Squares of differential operators for a quartic dispersion

(a) On the line, with p = −i d/dx, let H = p⁴ + (1/2)px²p + 2p² + 3x⁴. Enclose E₀, the infimum of ⟨H⟩.
(b) As in (a), with H = p⁴ + 2px²p + 2p² + 3x⁴.
(c) As in (a), with H = p⁴ + 4px²p + 2p² + 3x⁴.

Bounds are rounded outwards (lower ones down, upper ones up). Gaps and percentages come from the rounded numbers as printed.

(a) H is real, so take ψ real. Products are reduced by parts: ∫fψψ′ = −½∫f′ψ², ∫fψ′ψ″ = −½∫f′ψ′² and ∫fψψ″ = ∫(½f″ψ² − fψ′²).

The squares
  ‖ψ″ − (1/4)x²ψ + (5/8)ψ‖² = ⟨p⁴ + (1/2)px²p − (5/4)p² + (1/16)x⁴ − (5/16)x² − 7/64⟩
  (47/16)‖x²ψ − (1/2)ψ‖² = ⟨(47/16)x⁴ − (47/16)x² + 47/64⟩
  (13/4)‖ψ′ + xψ‖² = ⟨(13/4)p² + (13/4)x² − 13/4⟩
add up to ⟨H − 21/8⟩, so E₀ ≥ 21/8 = 2.625.

The state e^(−5x²/8) has ⟨p⁴⟩ = 75/64, ⟨px²p⟩ = 3/4, ⟨p²⟩ = 5/8 and ⟨x⁴⟩ = 12/25, so E₀ ≤ 75/64 + 3/8 + 5/4 + 36/25 = 6779/1600 < 4.237.

The state (1 + x²/3)e^(−5x²/6) has ⟨p⁴⟩ = 1475/1476, ⟨px²p⟩ = 131/164, ⟨p²⟩ = 145/246 and ⟨x⁴⟩ = 423/820, so E₀ ≤ 1475/1476 + 131/328 + 145/123 + 1269/820 = 60887/14760 < 4.126.

So 2.625 ≤ E₀ ≤ 4.126, a gap of 39% of the height above the least value of H's Weyl symbol (3.85). Numerically (uncertified) E₀ ≈ 4.0960. On the same scale the lower bound misses it by 38%, and the upper bounds 4.237 and 4.126 by 3.7% and 0.78%.

(b) The squares
  ‖ψ″ − x²ψ + ψ‖² = ⟨p⁴ + 2px²p − 2p² + x⁴ − 2x² − 1⟩
  2‖x²ψ − (1/2)ψ‖² = ⟨2x⁴ − 2x² + 1/2⟩
  4‖ψ′ + xψ‖² = ⟨4p² + 4x² − 4⟩
add up to ⟨H − 9/2⟩, so E₀ ≥ 9/2 = 4.5.

Mixing xψ′ into the squares does better:
  ‖ψ″ + (17/10)x²ψ + (23/10)xψ′ + (21/20)ψ‖² = ⟨p⁴ + (189/100)px²p − (22/5)p² + (289/100)x⁴ − (204/25)x² + 167/80⟩
  (11/100)‖x²ψ + (9/11)xψ′ − (17/22)ψ‖² = ⟨(81/1100)px²p + (11/100)x⁴ − (11/25)x² + 119/880⟩
  (2/55)‖xψ′ + (1/8)ψ‖² = ⟨(2/55)px²p − 7/1760⟩
  (32/5)‖ψ′ + (37/32)xψ‖² = ⟨(32/5)p² + (1369/160)x² − 37/5⟩
  (7/160)‖xψ‖² = ⟨(7/160)x²⟩
These add up to ⟨H − 829/160⟩, so E₀ ≥ 829/160 > 5.181.

The state e^(−5x²/8) has ⟨p⁴⟩ = 75/64, ⟨px²p⟩ = 3/4, ⟨p²⟩ = 5/8 and ⟨x⁴⟩ = 12/25, so E₀ ≤ 75/64 + 3/2 + 5/4 + 36/25 = 8579/1600 < 5.362.

So 5.181 ≤ E₀ ≤ 5.362, a gap of 4.2% of the height above the least value of H's Weyl symbol (4.31). Numerically (uncertified) E₀ ≈ 5.3132. On the same scale the lower bounds 4.500 and 5.181 miss it by 19% and 3.1%, and the upper by 1.1%.

(c) The squares
  ‖ψ″ − (17/10)x²ψ + (7/5)ψ‖² = ⟨p⁴ + (17/5)px²p − (14/5)p² + (289/100)x⁴ − (119/25)x² − 36/25⟩
  (11/100)‖x²ψ − (2/11)ψ‖² = ⟨(11/100)x⁴ − (1/25)x² + 1/275⟩
  (3/5)‖xψ′‖² = ⟨(3/5)px²p⟩
  (24/5)‖ψ′ + xψ‖² = ⟨(24/5)p² + (24/5)x² − 24/5⟩
add up to ⟨H − 343/55⟩, so E₀ ≥ 343/55 > 6.236.

Mixing xψ′ into the squares does better:
  ‖ψ″ + (5/3)x²ψ + (8/3)xψ′ + (4/3)ψ‖² = ⟨p⁴ + (34/9)px²p − (16/3)p² + (25/9)x⁴ − (80/9)x² + 14/9⟩
  (2/9)‖x²ψ + xψ′ − (1/4)ψ‖² = ⟨(2/9)px²p + (2/9)x⁴ − (7/9)x² + 5/72⟩
  (22/3)‖ψ′ + (25/22)xψ‖² = ⟨(22/3)p² + (625/66)x² − 25/3⟩
  (13/66)‖xψ‖² = ⟨(13/66)x²⟩
These add up to ⟨H − 161/24⟩, so E₀ ≥ 161/24 > 6.708.

The state e^(−5x²/8) has ⟨p⁴⟩ = 75/64, ⟨px²p⟩ = 3/4, ⟨p²⟩ = 5/8 and ⟨x⁴⟩ = 12/25, so E₀ ≤ 75/64 + 3 + 5/4 + 36/25 = 10979/1600 < 6.862.

So 6.708 ≤ E₀ ≤ 6.862, a gap of 3.2% of the height above the least value of H's Weyl symbol (4.84). Numerically (uncertified) E₀ ≈ 6.8382. On the same scale the lower bounds 6.236 and 6.708 miss it by 12% and 2.7%, and the upper by 0.49%.